Lowest level of a quantum-well structure with 200 meV barriers

In this cross-section the outer rectangles reach to infinity. The inner columns are 5, 5 and 6 nm wide, and the inner rows, from the top, 8 and 4 nm high.

  1   [2]   3    4    5
  6   [7]  [8]  [9]  10
 11   12  [13]  14   15
 16   17   18   19   20

Brackets mark the well material, with V = 0 and effective mass m = 0.1. Elsewhere V = 200 meV and m = 0.1. Bound the lowest level E of −∇·c∇ + V in the plane, where c = (38.1/m) meV·nm², and its binding energy below the continuum of the quantum wells. Where is the coarse lower bound's slack?

Bounds, including those on the binding energy, are rounded outwards (lower ones down, upper ones up). Gaps and binding energies come from the printed bounds.

In meV and nm, c = 381.0 throughout. Motion along any one column or row costs at least that line's one-dimensional lowest level ε.

line | well widths | ε ≥
column 1, 6, 11, 16 | no well | 200
column 2, 7, 12, 17 | unbounded | 0
column 3, 8, 13, 18 | 12 nm | 17.1
column 4, 9, 14, 19 | 8 nm | 32
column 5, 10, 15, 20 | no well | 200
row 1, 2, 3, 4, 5 | 5 nm | 59.9
row 6, 7, 8, 9, 10 | 16 nm | 10.6
row 11, 12, 13, 14, 15 | 5 nm | 59.9
row 16, 17, 18, 19, 20 | no well | 200

The outermost lines put the continuum's edge between 59.9316 and 59.9317. With ε as the potential along the other axis, and c throughout, the adiabatic bound is E ≥ 25.2 by columns and 30.2 by rows. Hard walls around a 16×8 nm rectangle give E ≤ 381.0×5π²/256 ≤ 73.5, too high to show binding.

Hersch's method gives each shared border its own number p, and adds p∫ψ² over that border to the energy on one side and −p∫ψ² on the other, which changes nothing in total. Each rectangle then separates into intervals with these Robin coefficients at their ends (c∂ψ/∂n + pψ = 0), and E is at least the lowest rectangle's level. The table gives each interval's two coefficients and its ground state, with rounded constants and coordinates measured within the rectangle, and adds up the exact levels, each rounded down.

rectangle | x ends: ground state | y ends: ground state | level ≥
1 | (open, −246): exp(0.646x) | (−48, open): exp(−0.126y) | 200 − 158.9 − 6.1 = 35.0
2 | (246, 132): sin(0.364x + 0.51) | (−78, open): exp(−0.205y) | 50.4 − 16.0 = 34.4
3 | (−132, −12): cosh(0.368(5−x) − 0.086) | (−208, open): exp(−0.546y) | 200 − 51.6 − 113.6 = 34.8
4 | (12, 192): sin(0.218(6−x) + 0.41) | (−264, open): exp(−0.693y) | 200 + 18.0 − 183.0 = 35.0
5 | (−192, open): exp(−0.504x) | (−160, open): exp(−0.420y) | 200 − 96.8 − 67.2 = 36.0
6 | (open, −264): exp(0.693x) | (202, 48): sin(0.215y + 0.38) | 200 − 183.0 + 17.5 = 34.5
7 | (264, −26): sin(0.192x + 0.27) | (188, 78): sin(0.232y + 0.44) | 14.0 + 20.4 = 34.4
8 | (26, 40): cos(0.179x − 0.36) | (92, 208): sin(0.242(8−y) + 0.42) | 12.2 + 22.3 = 34.5
9 | (−40, 270): sin(0.108(6−x) + 0.15) | (196, 264): sin(0.282(8−y) + 0.39) | 4.4 + 30.2 = 34.6
10 | (−270, open): exp(−0.709x) | (206, 160): sin(0.265y + 0.46) | 200 − 191.4 + 26.8 = 35.4
11 | (open, −148): exp(0.388x) | (190, −202): cosh(0.531y + 1.7) | 200 − 57.5 − 107.3 = 35.2
12 | (148, −166): cosh(0.436x + 1.4) | (184, −188): cosh(0.494y + 2.3) | 200 − 72.6 − 92.9 = 34.5
13 | (166, 156): cos(0.351x − 0.89) | (284, −92): sinh(0.181y + 0.25) | 46.9 − 12.5 = 34.4
14 | (−156, 142): cosh(0.410(6−x) + 1.5) | (186, −196): cosh(0.515y + 1.8) | 200 − 64.0 − 101.1 = 34.9
15 | (−142, open): exp(−0.373x) | (202, −206): cosh(0.541y + 2.3) | 200 − 53.0 − 111.5 = 35.5
16 | (open, −164): exp(0.430x) | (open, −190): exp(0.499y) | 200 − 70.6 − 94.8 = 34.6
17 | (164, −170): cosh(0.446x + 2.0) | (open, −184): exp(0.483y) | 200 − 76.0 − 88.9 = 35.1
18 | (170, 168): cos(0.357x − 0.90) | (open, −284): exp(0.745y) | 200 + 48.6 − 211.7 = 36.9
19 | (−168, 148): cosh(0.441(6−x) + 1.4) | (open, −186): exp(0.488y) | 200 − 74.2 − 90.9 = 34.9
20 | (−148, open): exp(−0.388x) | (open, −202): exp(0.530y) | 200 − 57.5 − 107.1 = 35.4

Hence E ≥ 34.4, set by rectangles 2, 7 and 13. Subdividing tightens this. Each row below uses the optimal p on its grid for the lower bound, and Rayleigh–Ritz with piecewise biquadratic functions for the upper one. Those end in exponential tails.

parts per inner side | per open side | numbers p | lower | upper | gap/binding | time
1 | 1 | 31 | 34.57 | 37.17 | 11% | 6 ms
2 | 2 | 142 | 35.18 | 35.72 | 2.2% | 20 ms
4 | 4 | 604 | 35.44 | 35.58 | 0.57% | 40 ms
8 | 8 | 2488 | 35.534 | 35.568 | 0.14% | 0.2 s
16 | 17 | 10676 | 35.5586 | 35.5671 | 0.035% | 1.2 s

It binds by 24.3645 to 24.3731 meV (the table divides by the first), where the adiabatic bound allows 29.8 and the certificate 25.6.

With undivided rectangles, the best p makes all 20 levels equal, and their Lagrange multipliers act as probabilities. On the best trial state the 20 inequalities have a total slack of 35.5671 − 34.57 ≈ 1.0. The shares, uncertified, are:

rectangle | multiplier | trial probability | slack
8 | 44.0% | 45.2% | 22.3%
7 | 22.0% | 22.0% | 26.9%
9 | 18.7% | 19.5% | 5.3%
13 | 6.0% | 5.3% | 4.2%
2 | 5.2% | 3.5% | 9.4%
3 | 1.1% | 1.3% | 15.8%
14 | 0.8% | 0.9% | 6.7%
12 | 0.7% | 0.8% | 6.4%
4 | 0.4% | 0.4% | 1.6%
the other eleven together | 1.1% | 1.1% | 1.4%